Completing the square for a quadratic potential with a 1/r⁴ core in four dimensions

(a) A particle in four dimensions has H = −∇² + V with V = 2r² + 1/r⁴ (ħ²/2m = 1). E₀ is its lowest energy. Bound E₀ from below by factorizing H, and from above by a trial state.
(b) E₀ is its lowest energy with angular momentum ℓ = 2. The rest is as in (a).
(c) E₀ is its lowest energy with angular momentum ℓ = 3. The rest is as in (a).

Bounds are rounded outwards (lower ones down, upper ones up). Gaps, and the percentages by which bounds miss, come from the rounded numbers as printed.

(a) The ground state has no node, so work among radial states. Here ∇²ψ = ψ″ + 3ψ′/r, with weight r³.

For real W(r), integrating ‖ψ′ + Wψ‖² by parts gives H = A†A + U, with A = d/dr + W and U = V + div W − W², where div W = W′ + 3W/r (it is enough to treat ψ that vanish near r = 0). As A†A ≥ 0, E₀ ≥ inf U, and a number lies under U if the difference can be written with no negative term.

With W = ar, U = (2 − a²)r² + 4a + 1/r⁴, and inf U is largest near a = 1.24. For W = 4r/3,
  div W = 16/3 and W² = 16r²/9
  U = 2r²/9 + 16/3 + 1/r⁴
  r⁴(U − 6) = 2r⁶/9 − 2r⁴/3 + 1 = (r² − 2)²(2r²/9 + 2/9) + 1/9 ≥ 0
so E₀ ≥ 6.

Upper bound. The mean energy of any trial state is at least E₀. Take ψ = φ = r^(7/2) e^(−4r), so that ψ′/φ = 7/(2r) − 4. Averaging over the normalized φ², ⟨rⁿ⁺¹⟩/⟨rⁿ⟩ = (n + 11)/8, so ⟨1/r⁴⟩ = 256/315, ⟨1/r²⟩ = 32/45, ⟨1/r⟩ = 4/5 and ⟨r²⟩ = 33/16. Then
  kinetic = ⟨16 − 28/r + 49/(4r²)⟩ = 16 − 112/5 + 392/45 = 104/45
  potential = ⟨2r² + 1/r⁴⟩ = 33/8 + 256/315 = 12443/2520
and E₀ ≤ 104/45 + 12443/2520 = 6089/840 < 7.25.

So 6.00 ≤ E₀ ≤ 7.25, a gap of 30% of the zero-point energy (4.22). Numerically (uncertified) E₀ ≈ 7.220. On the same scale the lower bound misses it by 29%, and the upper by 0.71%. In the numerical state, ⟨A†A⟩ makes up 51% of E₀ − 6 and ⟨U − 6⟩ the other 49%.

(b) Writing ψ = r²Yf(r), with Y a spherical harmonic, makes f a radial function in 8 dimensions, with ∇²f = f″ + 7f′/r and weight r⁷.

For real W(r), integrating ‖f′ + Wf‖² by parts gives H = A†A + U, with A = d/dr + W and U = V + div W − W², where div W = W′ + 7W/r (it is enough to treat f that vanish near r = 0).

With W = ar, U = (2 − a²)r² + 8a + 1/r⁴, and inf U is largest near a = 1.38. For W = 7r/5,
  div W = 56/5 and W² = 49r²/25
  U = r²/25 + 56/5 + 1/r⁴
  r⁴(U − 571/50) = r⁶/25 − 11r⁴/50 + 1 = (r² − 11/3)²(r²/25 + 11/150) + 19/1350 ≥ 0
so E₀ ≥ 571/50 = 11.42.

Upper bound. Take f = φ = r^(2/5) e^(−3r²/4), so that f′/φ = 2/(5r) − 3r/2. Averaging over the normalized φ², ⟨rⁿ⁺²⟩/⟨rⁿ⟩ = (5n + 44)/15, so ⟨1/r⁴⟩ = 75/272, ⟨1/r²⟩ = 15/34 and ⟨r²⟩ = 44/15. Then
  kinetic = ⟨9r²/4 − 6/5 + 4/(25r²)⟩ = 33/5 − 6/5 + 6/85 = 93/17
  potential = ⟨2r² + 1/r⁴⟩ = 88/15 + 75/272 = 25061/4080
and E₀ ≤ 93/17 + 25061/4080 = 47381/4080 < 11.613.

So 11.420 ≤ E₀ ≤ 11.613, a gap of 2.2% of the height above the bottom of the well (8.61). Numerically (uncertified) E₀ ≈ 11.6098. On the same scale the lower bound misses it by 2.2%, and the upper by 0.037%. In the numerical state, ⟨A†A⟩ makes up 12% of E₀ − 571/50 and ⟨U − 571/50⟩ the other 88%.

(c) Writing ψ = r³Yf(r), with Y a spherical harmonic, makes f a radial function in 10 dimensions, with ∇²f = f″ + 9f′/r and weight r⁹.

For real W(r), integrating ‖f′ + Wf‖² by parts gives H = A†A + U, with A = d/dr + W and U = V + div W − W², where div W = W′ + 9W/r (it is enough to treat f that vanish near r = 0).

With W = ar, U = (2 − a²)r² + 10a + 1/r⁴, and inf U is largest near a = 1.40. For W = 7r/5,
  div W = 14 and W² = 49r²/25
  U = r²/25 + 14 + 1/r⁴
  r⁴(U − 711/50) = r⁶/25 − 11r⁴/50 + 1 = (r² − 11/3)²(r²/25 + 11/150) + 19/1350 ≥ 0
so E₀ ≥ 711/50 = 14.22.

Upper bound. Take f = φ = r^(1/5) e^(−18r²/25), so that f′/φ = 1/(5r) − 36r/25. Averaging over the normalized φ², ⟨rⁿ⁺²⟩/⟨rⁿ⟩ = 5(5n + 52)/72, so ⟨1/r⁴⟩ = 27/175, ⟨1/r²⟩ = 12/35 and ⟨r²⟩ = 65/18. Then
  kinetic = ⟨1296r²/625 − 72/125 + 1/(25r²)⟩ = 936/125 − 72/125 + 12/875 = 1212/175
  potential = ⟨2r² + 1/r⁴⟩ = 65/9 + 27/175 = 11618/1575
and E₀ ≤ 1212/175 + 11618/1575 = 3218/225 < 14.30223.

So 14.22000 ≤ E₀ ≤ 14.30223, a gap of 0.73% of the height above the bottom of the well (11.3). Numerically (uncertified) E₀ ≈ 14.301895. On the same scale the lower bound misses it by 0.72%, and the upper by 0.0030%. In the numerical state, ⟨A†A⟩ makes up 5% of E₀ − 711/50 and ⟨U − 711/50⟩ the other 95%.